Young-diagram inequalities for an SU(3) strip with four sites, two triangles and one square per cell

For each n ∈ ℤ, the sites aₙ, bₙ, cₙ and dₙ have three states (colours), P swaps two sites, and

H = Σₙ [3 [P(aₙ, bₙ) + P(cₙ, dₙ)] + 2 [P(aₙ, cₙ) + P(bₙ, dₙ)] + 4 [P(bₙ, cₙ) + P(cₙ, aₙ₊₁) + P(dₙ, bₙ₊₁)]].

Bound the ground-state energy per cell, e, in exact rationals.

Bounds and percentage ranges are rounded outwards (lower ends down, upper ends up), but values after ≈ are rounded to the nearest. The gap and percentages come from the printed bounds.

Averaged over n, let x = ⟨P(aₙ, bₙ) + P(cₙ, dₙ)⟩/2, y = ⟨P(aₙ, cₙ) + P(bₙ, dₙ)⟩/2, z = ⟨P(bₙ, cₙ)⟩ and u = ⟨P(cₙ, aₙ₊₁) + P(dₙ, bₙ₊₁)⟩/2, so that e = 6x + 4y + 4z + 8u. A block here is two groups of sites, with one coupling inside each and one between them. The sum P(A) of all swaps in a group equals Σ(column − row) over the boxes of its Young diagram, which has at most three rows and is written by row lengths. The swaps across are P(A; B) = P(A ∪ B) − P(A) − P(B), and α⊗β → γ gives the diagrams of A, B and A ∪ B. A block's lowest level, averaged over its images under the lattice's symmetries, is a linear inequality on the means, and a linear program combines these.

Single bonds give x ≥ −1, y ≥ −1, z ≥ −1 and u ≥ −1, so e ≥ −6 − 4 − 4 − 8 = −22. Such blocks of three gain nothing in x, y, z and u alone.

Blocks of four sites:
- P(a₁, d₁; b₁, c₁) is least for [11]⊗[2] → [211], at −2 + 1 − 1 = −2, tied with [2]⊗[11] → [211] and [2]⊗[2] → [22], so x + y ≥ −1 (the last optimum had −2).
- P(c₁, b₂; d₁, a₂) is least for [11]⊗[2] → [211], at −2 + 1 − 1 = −2, tied with [2]⊗[11] → [211] and [2]⊗[2] → [22], so x + u ≥ −1 (was −2).
- P(a₁, b₁, a₂; c₁) is least for [21]⊗[1] → [211], at −2 − 0 = −2, so y + z + u ≥ −2 (was −3).
Then e = (x + y) + 5(x + u) + 3(y + z + u) + z ≥ −1 − 5 − 6 − 1 = −13. An optimal point is x = −1/2, y = −1/2, z = −1, u = −1/2.

Blocks of five sites:
- P(a₁, b₁, d₁, a₂; c₁) is least for [22]⊗[1] → [221], at −2 − 0 = −2, tied with [31]⊗[1] → [311], so x + y + z + u ≥ −2 (was −5/2).
Then e = 2(x + y + z + u) + 4(x + u) + 2(y + z + u) ≥ −4 − 4 − 4 = −12. An optimal point is x = 0, y = −1, z = 0, u = −1. Such blocks of six gain nothing in x, y, z and u alone.

Bring in the uncoupled p = ⟨P(bₙ, aₙ₊₁) + P(dₙ, cₙ₊₁)⟩/2 and q = ⟨P(bₙ, bₙ₊₁) + P(cₙ, cₙ₊₁)⟩/2, which must cancel in the end:
- P(d₁, a₂, d₂, a₃; b₂, c₂) + P(b₂, c₂) is least for [22]⊗[2] → [222], at (−3 − 0 − 1) + 1 = −3, tied with [4]⊗[11] → [411], so 2x + 2y + z + 2u + 2p ≥ −3.
- P(a₁, b₁, d₁, a₂, c₂; c₁) is least for [32]⊗[1] → [321], at 0 − 2 = −2, tied with [41]⊗[1] → [411], so x + y + z + u + q ≥ −2.
- 2P(b₁, b₂; d₁) − P(b₁, b₂) is least for [11]⊗[1] → [111], at 2(−3 + 1) − (−1) = −3, tied with [2]⊗[1] → [21], so 2y + 2u − q ≥ −3.
- 2P(b₁, a₂; c₁) − P(b₁, a₂) is least for [11]⊗[1] → [111], at 2(−3 + 1) − (−1) = −3, tied with [2]⊗[1] → [21], so 2z + 2u − p ≥ −3.
Then e = (15/7)(x + y + z + u) + (2/7)(2x + 2y + z + 2u + 2p) + (3/7)(x + y + z + u + q) + (20/7)(x + u) + (3/7)(2y + 2u − q) + (4/7)(2z + 2u − p) ≥ −30/7 − 6/7 − 6/7 − 20/7 − 9/7 − 12/7 = −83/7 ≈ −11.8571. An optimal point is x = −1/14, y = −4/7, z = −3/7, u = −13/14, p = 2/7, q = 0.

All two-group blocks of up to six among seven consecutive sites (ordered a₁, b₁, c₁, d₁, a₂, …), with 15 unknowns, give e ≥ −386/33 ≈ −11.6970 from 10 inequalities, a separate certificate that is not printed. The uncoupled p and q were picked with hindsight, by trying subsets of the means in this program's certificate.

From above, take products of antisymmetrized blocks. A swap is −1 inside one, and between blocks its mean is the chance of equal colours. Periods of 1, 2 and 3 cells were searched.
- Single sites, repeated every cell: give colour 1 to a₁, d₁, colour 2 to b₁ and colour 3 to c₁. Then x = 0, y = 0, z = 0 and u = 0, so e ≤ 0.
- Pairs, repeated every three cells: antisymmetrize c₁a₂ in colours {1, 2}, d₁b₂ in colours {1, 3}, c₂a₃ in colours {2, 3}, d₂b₃ in colours {1, 2}, c₃a₄ in colours {1, 3} and d₃b₄ in colours {2, 3}. Then x = 1/4, y = 1/4, z = 1/4 and u = −1, so e ≤ −9/2 = −4.5.
- Up to three sites, repeated every three cells: antisymmetrize a₁b₁c₁ in a singlet, d₁a₂b₂ in a singlet, c₂d₂a₃ in a singlet and b₃c₃d₃ in a singlet. Then x = (−4×1 + 2×1/3)/6 = −5/9, y = (−2×1 + 4×1/3)/6 = −1/9, z = (−2×1 + 1/3)/3 = −5/9 and u = (4×1/3 − 2×1)/6 = −1/9, so e ≤ −62/9 ≈ −6.8889.

Numerically, weighted clusters of 9 sites certify e ≥ −9.894 (0.6 s for the best cluster tried), and a matrix-product state of bond dimension 32 certifies e ≤ −9.371 (2 s). The gap between the rational bounds −386/33 (from all two-group blocks) and −62/9 is 4.81, about 29% of the best upper bound's depth below the infinite-temperature energy of 22/3. By the numerical bounds, the rational lower bound's own error is 37 to 49% of that gap.

The matrix-product state has x = −0.3657, y = −0.1940, z = −0.8472, u = −0.3765, p = 0.1218 and q = 0.3828 (uncertified). Its excess over −83/7 is the sum of each inequality's slack times its multiplier:

inequality | slack | multiplier | product
x + y + z + u ≥ −2 | 0.2166 | 15/7 | 0.4641
2x + 2y + z + 2u + 2p ≥ −3 | 0.5240 | 2/7 | 0.1497
x + y + z + u + q ≥ −2 | 0.5994 | 3/7 | 0.2569
x + u ≥ −1 | 0.2578 | 20/7 | 0.7366
2y + 2u − q ≥ −3 | 1.4762 | 3/7 | 0.6327
2z + 2u − p ≥ −3 | 0.4308 | 4/7 | 0.2462

These products, from the rounded means, add up to 2.4862.

With coupling J on the z and u bonds, e = 6x + 4y + Jz + 2Ju. Keep to coupled pairs. Other blocks then matter too:
- 2P(a₁, c₁; b₁) − P(a₁, c₁) is least for [11]⊗[1] → [111], at 2(−3 + 1) − (−1) = −3, tied with [2]⊗[1] → [21], so 2x − y + 2z ≥ −3.

J | optimal x, y, z, u | e ≥
0 to 4/7 | −1, 0, −1/2, 0 | −6 − (1/2)J
4/7 to 2 | −4/5, −1/5, −4/5, −1/5 | −28/5 − (6/5)J
2 to 4 | 0, −1, 0, −1 | −4 − 2J
4 to 12 | 0, 0, −1, −1 | −3J